Exactly solvable pieces for the spin-3/2 Heisenberg model on the martini lattice with centred nonagons, J = (−1, 1, 1, −1/3)

Spins 3/2 sit on the infinite martini lattice with centred nonagons. Its 2D cell has five sites (A, B, C1 to C3), and C1(−1,1) is C1 shifted by (−1,1) cells. Each cell's 15 bonds form four symmetry classes:
class 1, J₁ = −1: C1–C2, C1–C3, C2–C3 (making triangles)
class 2, J₂ = 1: B–C1(−1,1), B–C2(−1,0), B–C3 (making three-arm stars)
class 3, J₃ = 1: A–C1, A–C1(−1,0), A–C2(−1,0), A–C2(0,−1), A–C3, A–C3(0,−1) (spokes, making a connected net)
class 4, J₄ = −1/3: A–B, A–B(0,−1), A–B(1,−1) (spokes, making a connected net)
H = Σ J Sᵢ·Sⱼ counts each bond once, with ħ = 1. Bound the ground-state energy per site, e.

Decimal bounds are rounded outwards (lower ones down, upper ones up). Gaps and percentages come from the printed numbers.

Let cₖ be the mean of ⟨S·S⟩ over class k. The classes have 3/5, 3/5, 6/5 and 3/5 bonds per site, so e = −(3/5)c₁ + (3/5)c₂ + (6/5)c₃ − (1/5)c₄. An operator inequality on a small piece, averaged over its symmetry copies, constrains c₁, c₂, c₃ and c₄ in any state. Minimizing e under such constraints gives a lower bound. A piece's sites are numbered as listed, and a sum of spins shares its letter with its quantum number.

Single bonds allow −15/4 ≤ c₁, c₂, c₃, c₄ ≤ 9/4, so e ≥ −171/20, with the optimum c = (9/4, −15/4, −15/4, 9/4).

Stars.
(a) On the three-arm star {B, C3, C2(−1,0), C1(−1,1)}, K = S₂+S₃+S₄ and T = S₁+K give S₁·K = (1/2)T(T+1) − (1/2)K(K+1) − 15/8, with minimum −33/4 at (K, T) = (9/2, 3) (next −27/4 at (7/2, 2), then −21/4 at (5/2, 1)). Its three bonds of class 2 give 3c₂ ≥ −33/4, which the last optimum's −45/4 violates.
(b) On the six-arm star {A, C1, C3, C1(−1,0), C2(−1,0), C2(0,−1), C3(0,−1)}, K = S₂+…+S₇ and T = S₁+K give S₁·K = (1/2)T(T+1) − (1/2)K(K+1) − 15/8, with minimum −15 at (K, T) = (9, 15/2) (next −27/2 at (8, 13/2), then −12 at (7, 11/2)). Its six bonds of class 3 give 6c₃ ≥ −15, which the last optimum's −45/2 violates.
By c₁ ≤ 9/4, c₄ ≤ 9/4, (a) and (b), e = (3/5)(−c₁) + (1/5)(−c₄) + (1/5)(3c₂) + (1/5)(6c₃) ≥ −27/20 − 9/20 − 33/20 − 3 = −129/20, now at c = (9/4, −11/4, −5/2, 9/4).

Simplices gain nothing, as c = (9/4, −11/4, −5/2, 9/4) still satisfies all 3 inequalities kept for these pieces, which aren't listed here.

Complete multipartite pieces.
(c) On the square {A, B, C3, C2(−1,0)} (opposite corners first), K = S₁+S₂, L = S₃+S₄ and T = K+L give K·L = (1/2)T(T+1) − (1/2)L(L+1) − (1/2)K(K+1), with minimum −12 at (K, L, T) = (3, 3, 0) (next −11 at (3, 3, 1)). Its bonds 2–3, 2–4 (class 2) and 1–3, 1–4 (class 3) give 2c₂ + 2c₃ ≥ −12, which the last optimum's −21/2 satisfies.
They gain nothing, as c = (9/4, −11/4, −5/2, 9/4) still satisfies all 4 inequalities kept for these pieces. The others aren't listed here.

Pieces with weighted inner bonds gain nothing, as c = (9/4, −11/4, −5/2, 9/4) still satisfies all 379 inequalities kept for these pieces, which aren't listed here.

Trial states give upper bounds.
Put C1, C2 and C3 down and A and B up in every cell. Then 0 of 3, 3 of 3, 6 of 6 and 0 of 3 bonds are antiparallel, so c = (9/4, −9/4, −9/4, 9/4) and e ≤ −117/20 = −5.85.
On each antiparallel bond, with i up and j down, now apply exp(−2iθ SˣᵢSʸⱼ), and write s = sin θ, u = cos θ. These gates commute, and a partner of spin S shortens a site's mean spin by u^(2S). Summing 2S over a site's partners gives m = 18 (A) and 9 (B, C1, C2, C3). With g = uᵐ⁻¹, a gated bond's ⟨S·S⟩ is multiplied by gᵢgⱼ + s(gᵢ + gⱼ), and any other's by u^(2S) for each partner that its ends don't share:
  c₁ = (9/4)u¹²
  c₂ = −(9/4)u¹⁶ − (9/2)su⁸
  c₃ = −(9/4)u²⁵ − (9/4)su⁸ − (9/4)su¹⁷
  c₄ = (9/4)u¹⁵
At s = 0.07, c ≈ (2.1847, −2.4722, −2.4215, 2.1686) and e ≤ −6.1336.

Each row keeps the pieces above it, except in the last column. Gaps run from the exact fractions above to the −6.1336 of the gated state, relative to its magnitude.
pieces added | inequalities kept for these pieces (the strongest for each left side) | e ≥ | gap | e ≥ from these and single bonds
single bonds | 8 | −8.5500 | 39% | −8.5500
stars | 25 | −6.4500 | 5.2% | −6.4500
simplices | 3 | −6.4500 | 5.2% | −8.5500
complete multipartite pieces | 4 | −6.4500 | 5.2% | −7.6500
pieces with weighted inner bonds | 379 | −6.4500 | 5.2% | −6.5700
The last column also rests on:
  15c₂ + 6c₃ + 5c₄ ≥ −48, from weights 5 (1–2, 1–3, 1–4, 1–5) and 3 (3–4, 3–5) on the 5-site piece {B, C1(−1,1), A, C3, C2(−1,0)}
  3c₁ + 12c₃ ≥ −93/4, from weights 2 (1–2, 1–3, 1–4, 1–5, 1–6, 1–7) and 1 (2–3, 4–5, 6–7) on the three-triangle windmill {A, C1, C3, C1(−1,0), C2(−1,0), C2(0,−1), C3(0,−1)}
  for complete multipartite pieces, e = (3/5)(−c₁) + (3/5)c₃ + (1/5)(−c₄) + (3/10)(2c₂ + 2c₃) ≥ −27/20 − 9/4 − 9/20 − 18/5 = −153/20
  for pieces with weighted inner bonds, e = (21/25)(−c₁) + (2/5)(−c₄) + (1/25)(15c₂ + 6c₃ + 5c₄) + (2/25)(3c₁ + 12c₃) ≥ −189/100 − 9/10 − 48/25 − 93/50 = −657/100
Of the inequalities kept in all rows together, 406 aren't printed above, as no bound in the table needs them.

So −6.4500 ≤ e ≤ −6.1336. The gated state leaves slack 0.0653 in c₁ ≤ 9/4, 0.0814 in c₄ ≤ 9/4, 0.8334 in (a) and 0.4710 in (b). Multiplied by 3/5, 1/5, 1/5 and 1/5, that is 12%, 5%, 53% and 30% of the gap of 0.3164. With e ≤ −6.1336, single bonds and the lettered inequalities force c₁ ≥ 1.722; −2.750 ≤ c₂ ≤ −2.222; −2.500 ≤ c₃ ≤ −2.236; c₄ ≥ 0.668.